Jaynes–Cummings–Hubbard model on the triangular superlattice at filling 1

Each site of the infinite triangular superlattice (a triangular lattice with A on one of its three sublattices and B on the others) holds any number of photons a, and one two-level atom with lowering operator σ, so that n = a†a + σ†σ counts excitations. An A site (1/3 of all) has 6 AB bonds, and a B site has 3 AB bonds and 3 BB bonds.
H = −Σ_AB K_ij − ¼ Σ_BB K_ij + Σ u_i, with K_ij = a_i†a_j + h.c. and u = −30(a†σ + σ†a), to which B sites add −2n.
Bound e, the lowest energy per site at mean density ⟨n⟩ = 1.

Bounds and percentage ranges are rounded outwards (lower ends down, upper ends up). Gaps and other percentages come from the printed numbers.

Anderson's bound writes H as a sum of overlapping cluster Hamiltonians h, each at least its lowest level. A chemical potential handles the density: replacing u by v = u + 27n shifts e by 27. Each h conserves N = Σ n, so small N can be diagonalized (levels at or near the minimum are rounded down, to certified floors). For the tail of large N, h is bounded by a sum of one-site floors, since ±K_ij ≤ n_i + n_j, and a tangent to the lower polariton, −30√n, gives u ≥ −45/2 − 10n before the shift on B.
An AB bond, from A to B, has h = −K₁₂ + (1/6)v₁ + (4/15)v₂. For N = 0…4 the lowest levels are 0, −1.589, −2.1925, −0.7, 1.243. For whole n the floor is (11/6)n − 3.75 ≥ 1.8n − 3.75 on A and 3n − 6 ≥ 1.8n − 6 on B, so h ≥ 1.8N − 9.75, which is at least −0.75 from N = 5 on.
A BB bond has h = −¼K₁₂ + (1/15)(v₁ + v₂). For N = 0…3 the lowest levels are 0, −0.462, −0.7412, −0.24. For whole n the floor is 0.75n − 1.5 ≥ 0.7n − 1.5 on each end, so h ≥ 0.7N − 3, which is at least −0.2 from N = 4 on.
So e ≥ −27 + 2 × (−2.1925) − 0.7412 ≥ −32.127.

Trial states bound e from above. The best Gutzwiller product of one-site states that was found has n = 1. On-site energy −31.333 and hopping 0 give e ≤ −31.333. Products of clusters of 2 sites, holding 1/6 of the AB bonds and 1/6 of the BB bonds, give −31.362. Those of 3 sites, holding 1/3 of the AB bonds and 1/3 of the BB bonds, give −31.393. Those of 4 sites, holding 5/12 of the AB bonds and 5/12 of the BB bonds, give −31.410. A pair gas starts from n = 1 everywhere, each site in its lowest state, with energy −31.333. Exciting a bond to the normalized first-order correction to its two sites costs Δ = 17.20 and 300/17, with matrix element τ = 1.205 and 0.3032 on AB and BB bonds. Let ψ be the square root of a distribution that excites disjoint bonds with weight y² each, y = 0.067 and 0.017. As ψ ≥ 0 and no off-diagonal element of H is positive, other hops can be dropped, and a bond that is excited with probability w adds at most w(Δ − 2τ/y). The monomer–dimer recursion gives w ≥ 0.004330 and 0.0002811. With 2 and 1 bonds per site that adds at most −0.167, so e ≤ −31.500.

In the table, a cluster's bonds first have equal weights within a class, each with its share of its ends. Then each u, n and bond gets its own weight. The chemical potential is optimized for every entry. Sectors up to the listed N are certified one by one, on symmetric states, which hold the lowest level by Perron–Frobenius. Gaps from the reweighted bounds to −31.500 are relative to T = 0.322, the size of the retained hopping energy in the pair gas.
clusters | sites | N ≤ | states in the largest sector | e ≥ (equal) | e ≥ (reweighted) | gap | seconds
bonds | 2, 2 | 18 | 72 | −32.127 | −32.124 | 194% | 0.6
pairs of adjacent bonds of one class | 3, 3, 3 | 16 | 529 | −31.917 | −31.862 | 112% | 6
triangles | 3 | 8 | 137 | −31.909 | −31.909 | 127% | 0.2
two triangles on one bond | 4, 4 | 16 | 5761 | −31.787 | −31.754 | 79% | 7

Once averaged over the lattice's symmetries, a state has the same ⟨n⟩, ⟨u⟩ and ⟨K⟩ throughout each class, and reweighting exploits that. The optimum of the equally weighted two triangles on one bond has these uncertified averages:
part | averages | its best share of the class's u or K
α: 1 A site of degree 3 | ⟨n⟩ = 0.98, ⟨u⟩ = −28.77 | 0.53
β: 1 B site of degree 3 | ⟨n⟩ = 1.01, ⟨u⟩ = −31.68 | 0.04
γ: 2 B sites of degree 2 | ⟨n⟩ = 1.01, ⟨u⟩ = −31.76 | 0.08
1 AB bond α–β | ⟨K⟩ = 0.47 | 0.10
2 AB bonds α–γ | ⟨K⟩ = 0.47 | 0.20
2 BB bonds β–γ | ⟨K⟩ = 0.31 | <0.01
δ: 2 A sites of degree 2 | ⟨n⟩ = 1.00, ⟨u⟩ = −29.33 | 0.47
ε: 2 B sites of degree 3 | ⟨n⟩ = 1.00, ⟨u⟩ = −31.57 | 0.88
4 AB bonds δ–ε | ⟨K⟩ = 0.45 | 0.70
1 BB bond ε–ε | ⟨K⟩ = 0.31 | 1.00
After reweighting, ⟨u⟩ = −29.34 on A sites, ⟨u⟩ = −31.51 on B sites, ⟨K⟩ = 0.44 on AB bonds and ⟨K⟩ = 0.32 to 0.38 on BB bonds. Leaving the weights of n, of u or of the bonds unoptimized gives −31.781, −31.784 or −31.769. With all weights free, also making equivalent sites agree on every P(n) up to n = 4 gives −31.752. Thus −31.752 ≤ e ≤ −31.500, and the Gutzwiller bound is too high by 51% to 131% of T.

With the hopping scaled by s, using reweighted pairs of adjacent bonds of one class:
s | e ≥ | Gutzwiller e ≤
1/4 | −31.363 | −31.333
1/2 | −31.454 (limited by the tail) | −31.333
3/4 | −31.619 | −31.333
5/4 | −32.186 | −31.447
3/2 | −32.586 | −31.753
2 | −33.581 | −32.702
As e is concave in s, the true hopping energy at s = 1 is at least (−33.581 + 31.5)/1 = −2.081 and at most (−31.5 + 31.363)/0.75 < −0.182.